The best order of 8 unequal line charges in a linear harmonic trap

8 classical particles move on the x axis: 3 of kind A (charge q = 1, trap energy 0.5x²), 1 of kind B (charge q = 1, trap energy x²), 2 of kind C (charge q = 3, trap energy 0.5x²) and 2 of kind D (charge q = 3, trap energy 1.5x²). A pair at distance r adds −qq′ ln r. Find the order in the ground state, and enclose its energy E₀.

Bounds, including the cost of other orders, are rounded outwards (lower ones down, upper ones up), and the closest rival's energy down and its slack up. Percentages come from the printed bounds.

Clusters first. Write each trap energy as kx²/2. The k total 13, so Lagrange's identity bounds the trap energy below by Σ_pairs kk′r²/26, and each pair can be minimized alone.
pair | number | energy | best r | minimum
AA | 3 | (1/26)r² − ln r | 3.606 | −0.7825
AB | 3 | (1/13)r² − ln r | 2.55 | −0.4359
AC | 6 | (1/26)r² − 3 ln r | 6.245 | −3.9953
AD | 6 | (3/26)r² − 3 ln r | 3.606 | −2.3474
BC | 2 | (1/13)r² − 3 ln r | 4.416 | −2.9556
BD | 2 | (3/13)r² − 3 ln r | 2.55 | −1.3077
CC | 1 | (1/26)r² − 9 ln r | 10.817 | −16.9298
CD | 4 | (3/26)r² − 9 ln r | 6.245 | −11.9860
DD | 1 | (9/26)r² − 9 ln r | 3.606 | −7.0423
So E₀ ≥ −122.16. The sum of a triple's three such pair energies has the minimum (certified as below) AAA −2.001 (×1), ABA −1.569 (×3), AAC −8.427 (×6), ADA −4.922 (×6), ABC −7.367 (×6), ABD −3.912 (×6), CAC −24.848 (×3), ADC −17.755 (×12), ADD −10.443 (×3), CBC −22.690 (×1), CBD −16.209 (×4), DBD −9.252 (×1), CDC −40.774 (×2), CDD −29.720 (×2). Each pair lies in 6 triples, and dividing the total by 6 gives E₀ ≥ −118.53. The 70 clusters of 4, divided by 15, give −114.71. The 56 clusters of 5, divided by 20, give −112.09.

In a fixed order each pair energy is convex in x′ − x, so it lies above its tangent at trial positions, a constant force qq′/r. The particles then decouple. With G the net force on one from the others, minimizing kx²/2 − Gx gives E ≥ E_trial − Σ (kx − G)²/(2k) for that whole order. Take CAADBDAC at −6.15, −3.06, −2.2, −0.93, 0.25, 1.53, 2.97, 6.12. For each later particle, a row gives the distance, the pair energy and the force on that particle.
C₁ | 3.09, −3.38451, 0.9709 | 3.95, −4.12115, 0.7595 | 5.22, −14.87248, 1.7241 | 6.4, −5.56889, 0.4688 | 7.68, −18.34758, 1.1719 | 9.12, −6.63141, 0.3289 | 12.27, −22.56442, 0.7335
A₂ | 0.86, 0.15082, 1.1628 | 2.13, −2.26837, 1.4085 | 3.31, −1.19695, 0.3021 | 4.59, −4.57164, 0.6536 | 6.03, −1.79675, 0.1658 | 9.18, −6.65108, 0.3268
A₃ | 1.27, −0.71705, 2.3622 | 2.45, −0.89609, 0.4082 | 3.73, −3.94922, 0.8043 | 5.17, −1.64287, 0.1934 | 8.32, −6.35599, 0.3606
D₄ | 1.18, −0.49654, 2.5424 | 2.46, −8.10145, 3.6585 | 3.9, −4.08293, 0.7692 | 7.05, −17.57725, 1.2766
B₅ | 1.28, −0.74058, 2.3438 | 2.72, −1.00063, 0.3676 | 5.87, −5.30956, 0.5111
D₆ | 1.44, −1.09393, 2.0833 | 4.59, −13.71492, 1.9608
A₇ | 3.15, −3.44221, 0.9524
particle | G | kx | slack
C₁ | −6.1576 | −6.15 | 2.9×10⁻⁵
A₂ | −3.0487 | −3.06 | 6.4×10⁻⁵
A₃ | −2.2064 | −2.2 | 2.0×10⁻⁵
D₄ | −2.7519 | −2.79 | 0.00024
B₅ | 0.499 | 0.5 | 2.5×10⁻⁷
D₆ | 4.588 | 4.59 | 6.7×10⁻⁷
A₇ | 2.9558 | 2.97 | 0.00010
C₈ | 6.1218 | 6.12 | 1.6×10⁻⁶
The rows' pair energies sum to −75.49044 − 16.33397 − 13.56122 − 30.25817 − 7.05077 − 14.80885 − 3.44221, and the trap adds 54.02190. The minimum for CAADBDAC is therefore in [−106.9242, −106.9237].

trial for CAADBDAC | lower | upper | gap/(Σ_pairs qq′)
equal spacing 1.8 from −6.5, matched to the equilibrium | −118 | −97 | 19%
equilibrium rounded to 0.1 | −106.994 | −106.897 | 0.090%
equilibrium rounded to 0.01 | −106.92418 | −106.92372 | 0.00043%
equilibrium rounded to 0.001 | −106.923872 | −106.923861 | 1.0×10⁻⁵%
Here Σ_pairs qq′ = 108. Measured from the final upper bound, the cluster bounds leave 14%, 11%, 7.2% and 4.8%.

The closest rival, CADABDAC, taken at −6.15, −3, −1.58, −0.39, 0.29, 1.54, 2.97, 6.12, has the unbalanced forces 0.009, −0.005, −0.016, 0.032, −0.023, −0.013, 0.002, 0.004, so it can't go below its energy less its slack, −106.792 − 0.001 = −106.793. Certifying all 840 orders (up to reflection) at their equilibria, in interval arithmetic, took 1.1 s. The table has the lowest 14 and the highest two.
rank | order | spacings | E, at least
1 | CAADBDAC | 3.10, 0.86, 1.27, 1.18, 1.28, 1.44, 3.15 | −106.923864
2 | CADABDAC | 3.14, 1.42, 1.19, 0.67, 1.25, 1.43, 3.15 | −106.792
3 | CAADBADC | 3.09, 0.86, 1.27, 1.15, 0.74, 1.27, 3.88 | −106.672
4 | CADABADC | 3.14, 1.42, 1.18, 0.66, 0.72, 1.26, 3.87 | −106.529
5 | CADBAADC | 3.15, 1.43, 1.24, 0.65, 0.68, 1.24, 3.86 | −106.513
6 | CAAABDDC | 3.08, 0.84, 0.75, 0.79, 1.09, 1.83, 3.89 | −106.405
7 | CAAADBDC | 3.07, 0.83, 0.74, 1.19, 1.10, 1.42, 3.91 | −106.384
8 | CAADABDC | 3.09, 0.85, 1.26, 1.15, 0.62, 1.38, 3.90 | −106.308
9 | CDAABADC | 3.86, 1.23, 0.68, 0.64, 0.72, 1.25, 3.87 | −106.244
10 | CADAABDC | 3.14, 1.41, 1.17, 0.66, 0.60, 1.37, 3.90 | −106.159
11 | CAABDDAC | 3.11, 0.87, 0.91, 1.03, 1.75, 1.43, 3.15 | −106.091
12 | CDAAABDC | 3.86, 1.23, 0.67, 0.64, 0.59, 1.37, 3.89 | −105.87
13 | CAABDADC | 3.11, 0.87, 0.91, 1.02, 1.19, 1.27, 3.87 | −105.86
14 | CAABADDC | 3.11, 0.86, 0.88, 0.56, 1.12, 1.82, 3.89 | −105.74
839 | BAAACCDD | 0.37, 0.53, 0.56, 0.90, 1.75, 1.58, 1.80 | −57.30
840 | BADCCAAD | 0.39, 1.00, 1.48, 1.77, 0.98, 0.65, 1.19 | −57.24
The first equilibrium's energy is at most −106.923863. So −106.923864 ≤ E₀ ≤ −106.923863, and the ground state is CAADBDAC. Any inequivalent order costs at least 0.13 more, about 0.12% of Σ_pairs qq′.